Local-energy lower bounds in the ¹S sector of charges −1, −1, +2 with masses 1, 1, 12

Particles 1, 2 and 3 have charges −1, −1, +2 and masses 1, 1, 12, and move in continuous space. The first two are identical, with spin ½. With ħ = 1,
H = p₁²/2 + p₂²/2 + p₃²/24 − 2/r₁ − 2/r₂ + 1/r₁₂,
where r₁ and r₂ are measured from particle 3 and p₃ = −p₁ − p₂.
The ¹S sector has L = 0, even parity and symmetry in the positions of 1 and 2. Its continuum starts at E∞ = −24/13, the 1s energy of the pair (1, 3), whose reduced mass is about 0.9231. Bound the bottom E₁ of its spectrum from below without knowing any higher level, with gaps relative to the binding energy B = E∞ − E₁.

Bounds and the final range are rounded outwards (lower ends down, upper ends up). Gaps come from the printed numbers.

Barta's inequality. Take φ = exp(−S), which needn't be normalizable. Writing ψ = φf gives ⟨H⟩ = ∫ |φ|² Σᵢ|∇ᵢf|²/(2mᵢ) + ⟨Hφ/φ⟩, so E₁ is at least the infimum of the local energy Hφ/φ = V + Σᵢ(ΔᵢS − |∇ᵢS|²)/(2mᵢ). The poles of the potential V cancel if S's slope in each distance is exactly that pair's reduced mass times its attraction, here (12/13) × 2 and −0.5 × 1. That gives S₀ = (24/13)r₁ + (24/13)r₂ − 0.5r₁₂ and, with θᵢ the angle at particle i,
Hφ/φ = −205/52 + (12/13) cos θ₁ + (12/13) cos θ₂ − (48/169) cos θ₃.
This is least on a straight line, since a stationary triangle would need all three cosines' coefficients to share a strict sign. With particle 1, 2 or 3 in the middle it is −2857/676, −2857/676 or −1225/676, so E₁ ≥ −2857/676. Dropping the repulsion and p₃² gives −4, which is better. From above, 145 Hylleraas terms give E₁ ≤ −2.67159, which sets the scale B ≈ 0.8254.

Cubic corrections. Take S = S₀ + P/(ℓ² + r₁² + r₂²) with ℓ = 2, where the cubic P leaves those slopes unchanged wherever two particles meet. Hφ/φ is concave in P, so the best P solves a convex problem. Its terms were dropped one at a time, always the one least missed on a sample of triangles. The table admits them in the reverse order, and gives the best bound so far:
term added | E₁ ≥ | gap/B
r₁₂² | −2857/676 | 1.9
(r₁ + r₂)(r₁r₂ − r₁₂²) | −3.74 | 1.3
(r₁³ + r₂³) | −3.291 | 0.75
r₁₂³ | −3.278 | 0.73
[r₁r₂(r₁ + r₂ − r₁₂) + r₁₂(r₁² + r₂²)/2] | −3.124 | 0.55
(r₁² + r₂²) | −3.091 | 0.51
With all the terms, ℓ = 0.4 gives −3.222, ℓ = 0.8 gives −3.133 and ℓ = 4 gives −3.203.

Certificates. Clearing denominators turns Hφ/φ − E into a polynomial of degree 11, and its Bernstein coefficients are checked to be nonnegative on boxes of size and shape that cover all triangles, however large. With P's coefficients rounded, which can cost a little,
P = 0.61r₁₂² − 0.23(r₁ + r₂)(r₁r₂ − r₁₂²) proves E₁ ≥ −3.75;
P = 0.77r₁₂² − 0.35(r₁³ + r₂³) − 0.12(r₁ + r₂)(r₁r₂ − r₁₂²) proves E₁ ≥ −3.299;
P = 0.35(r₁² + r₂²) + 0.69r₁₂² − 0.81(r₁³ + r₂³) − 0.31r₁₂³ − 0.44(r₁ + r₂)(r₁r₂ − r₁₂²) + 0.53[r₁r₂(r₁ + r₂ − r₁₂) + r₁₂(r₁² + r₂²)/2] proves E₁ ≥ −3.098. On a few triangles, the local energy of S₀ compares as follows with that for the last P, whose three parts use the unrounded slopes:
r₁, r₂, r₁₂ | Hφ/φ for S₀ | S's three slopes | V | terms linear in S | quadratic term | Hφ/φ
0.7, 1.4, 1.4 | −2.97 | 1.81, 1.44, −0.0618 | −3.57 | 3.55 | −2.85 | −2.87
0.7, 3.5, 2.8 | −4.23 | 1.91, 0.965, 0.0376 | −3.07 | 3.25 | −2.60 | −2.42
1.4, 2.1, 2.8 | −2.43 | 1.69, 1.28, 0.0137 | −2.02 | 1.58 | −2.42 | −2.86
2.1, 2.8, 3.5 | −2.65 | 1.58, 1.22, 0.0329 | −1.38 | 0.98 | −2.22 | −2.62
2.8, 3.5, 0.7 | −4.23 | 1.62, 1.30, −0.312 | 0.14 | 0.17 | −2.71 | −2.40
4.2, 5.6, 7 | −2.65 | 1.60, 1.18, −0.0287 | −0.69 | 0.45 | −2.09 | −2.33

What holds the cubic bound down at ℓ = 2. The dual optimum (uncertified) is a distribution over the triangles where Hφ/φ is least, here with r₁ ≤ r₂. Each row merges nearby triangles and shows the heaviest:
weight | r₁, r₂, r₁₂
53% | 1.18, 1.20, 2.03
19% | 0.445, 0.491, 0.046 (flat)
14% | infinitely large, as ≈ 0 : 1.00 : 1.00 (flat)
7% | 0.382, 0.523, 0.141 (flat)
5% | ≈ 0, 0.913, 0.913 (flat)
2% | 0.336, 0.606, 0.270 (flat)
< 1% | all others

Higher degrees. Take S = S₀ + P/(ℓ² + r₁² + r₂²)ⁿ, with P of degree 2n + 1 and ℓ from a coarse scan:
n | coefficients | ℓ | E₁ ≥ | gap/B | seconds
1 | 6 | 2 | −3.091 | 0.51 | 0.6
2 | 23 | 1 | −2.744 | 0.088 | 2
3 | 55 | 0.8 | −2.6879 | 0.020 | 10
4 | 106 | 1 | −2.6745 | 0.0035 | 40
So −2.6745 ≤ E₁ ≤ −2.67159. The binding energy lies between 0.82543 and 0.82835.